An exciton in a square quantum well

An electron and a hole with m_h/m_e = 3 lie between hard walls at z = 0 and 0.125. With p their relative momentum in the plane and r their distance, H = ½p² − 0.375∂²/∂z_e² − 0.125∂²/∂z_h² − 1/r, in effective atomic units. In the continuum, enclose E, the second level with L_z = 0 that is even about the midplane, measured from 32π².

Bounds are rounded outwards (lower ones down, upper ones up), with the costs Δ rounded down, and θ and the lowest K up. Percentages come from the printed bounds, and the one after “at most” is rounded up.

With ρ the distance in the plane, 1/r ≤ 1/ρ gives the two-dimensional level n = 3/2, E ≥ −2/9.

Subband n is sin(nπz/0.125). The next six pairs of electron and hole subbands of even parity, (1, 3), (2, 2), (1, 5), (2, 4), (3, 1) and (3, 3), cost 2, 3, 6, 6, 6 and 8 times 32π² more than the lowest, or at least Δ = 631, 947, 1894, 1894, 1894 and 2526. Hydrogen's ground state gives ⟨1/r⟩ ≤ √(2⟨K⟩) for the whole kinetic energy K. The ratio of that bound to K's excess over the threshold falls as K grows. So in the higher subbands it is greatest at their lowest K, about 948, where it's √1896/631 ≤ θ = 0.07. So 0.93Δ is left after the attraction. Let V(ρ) be the elements of 1/r from the lowest subband, with V₁ the diagonal one. Keeping that subband alone, the planar well of depth V₁ bounds E from above. Completing a square with each higher subband's remaining cost gives the deeper well W = V₁ + ΣV²/(0.93Δ), which bounds it from below. The table shows three of the V. Its W sums five, unrounded, and charges the rest of the variance to the sixth Δ.
ρ | 1/ρ | V₁ | V to (1, 3) | V to (2, 2) | V to (1, 5) | variance of 1/r | W | 1/ρ + 0.001
0.005 | 200 | 64.1 | −13 | 26 | −0.28 | 2600 | 66.0 | 200
0.01 | 100 | 48.2 | −8.4 | 16 | −0.26 | 700 | 48.8 | 100
0.03 | 33.3 | 25.7 | −2.5 | 4.5 | −0.18 | 38 | 25.7 | 33.3
0.06 | 16.7 | 15.1 | −0.72 | 1.3 | −0.082 | 2.7 | 15.1 | 16.7
0.1 | 10.0 | 9.57 | −0.22 | 0.38 | −0.032 | 0.25 | 9.57 | 10.0
0.3 | 3.33 | 3.31 | −0.011 | 0.018 | −0.0019 | 5.6e-4 | 3.31 | 3.33
0.8 | 1.25 | 1.25 | −5.8e-4 | 9.8e-4 | −1.1e-4 | 1.7e-6 | 1.25 | 1.25
2 | 0.500 | 0.500 | −3.7e-5 | 6.3e-5 | −6.9e-6 | 6.9e-9 | 0.500 | 0.501
4 | 0.250 | 0.250 | −4.6e-6 | 7.9e-6 | −8.6e-7 | 1.1e-10 | 0.250 | 0.251
9 | 0.111 | 0.111 | −4.1e-7 | 7.0e-7 | −7.5e-8 | 8.4e-13 | 0.111 | 0.112
The last column is proved to exceed W, so E ≥ −0.001 − 1²/(2·1.5²) ≥ −0.224, which gains nothing. The mean squared separation along z is (1/64)·(1/6 − 1/π²) ≈ 0.001021, so far out V₁ ≈ 1/ρ − 5.11e-4/ρ³.

Fine staircases put V₁'s level between −0.211145 and −0.211013, so E ≤ −0.211013. All the V² add up to the variance of 1/r in the lowest subband, so W's sum can stop after a few terms, with the remainder charged to the next Δ:
terms | next Δ | lower | gap/binding | seconds
0 | 631 | −0.211324 | 0.15% | 0.7
1 | 947 | −0.211269 | 0.12% | 0.6
2 | 1894 | −0.211231 | 0.10% | 0.6
3 | 1894 | −0.211231 | 0.10% | 0.6
5 | 2526 | −0.211223 | 0.10% | 0.7
So one subband misses at most 0.100% of the binding energy, which is taken at the upper bound. The staircases' own error is 63% of the last gap.

The one-subband state has ⟨ρ⟩ ≈ 3.68 and ⟨V₁⟩ ≈ 0.413, and ⟨V²⟩/Δ is 0.0084/631 ≈ 1.3e-5 for (1, 3), 0.029/947 ≈ 3.1e-5 for (2, 2), 2.3e-5/1894 ≈ 1.2e-8 for (1, 5), 0.0029/1894 ≈ 1.5e-6 for (2, 4) and 0.0084/1894 ≈ 4.4e-6 for (3, 1) (uncertified).

Scaling the width, with each E measured from its own subband:
width | θ | lower | upper | gap/binding
0.0375 | 0.021 | −0.2182888 | −0.2181932 | 0.044%
0.075 | 0.042 | −0.214990 | −0.214852 | 0.064%
0.1 | 0.056 | −0.213032 | −0.212860 | 0.081%
0.125 | 0.07 | −0.211223 | −0.211013 | 0.10%
0.15 | 0.083 | −0.209539 | −0.209286 | 0.12%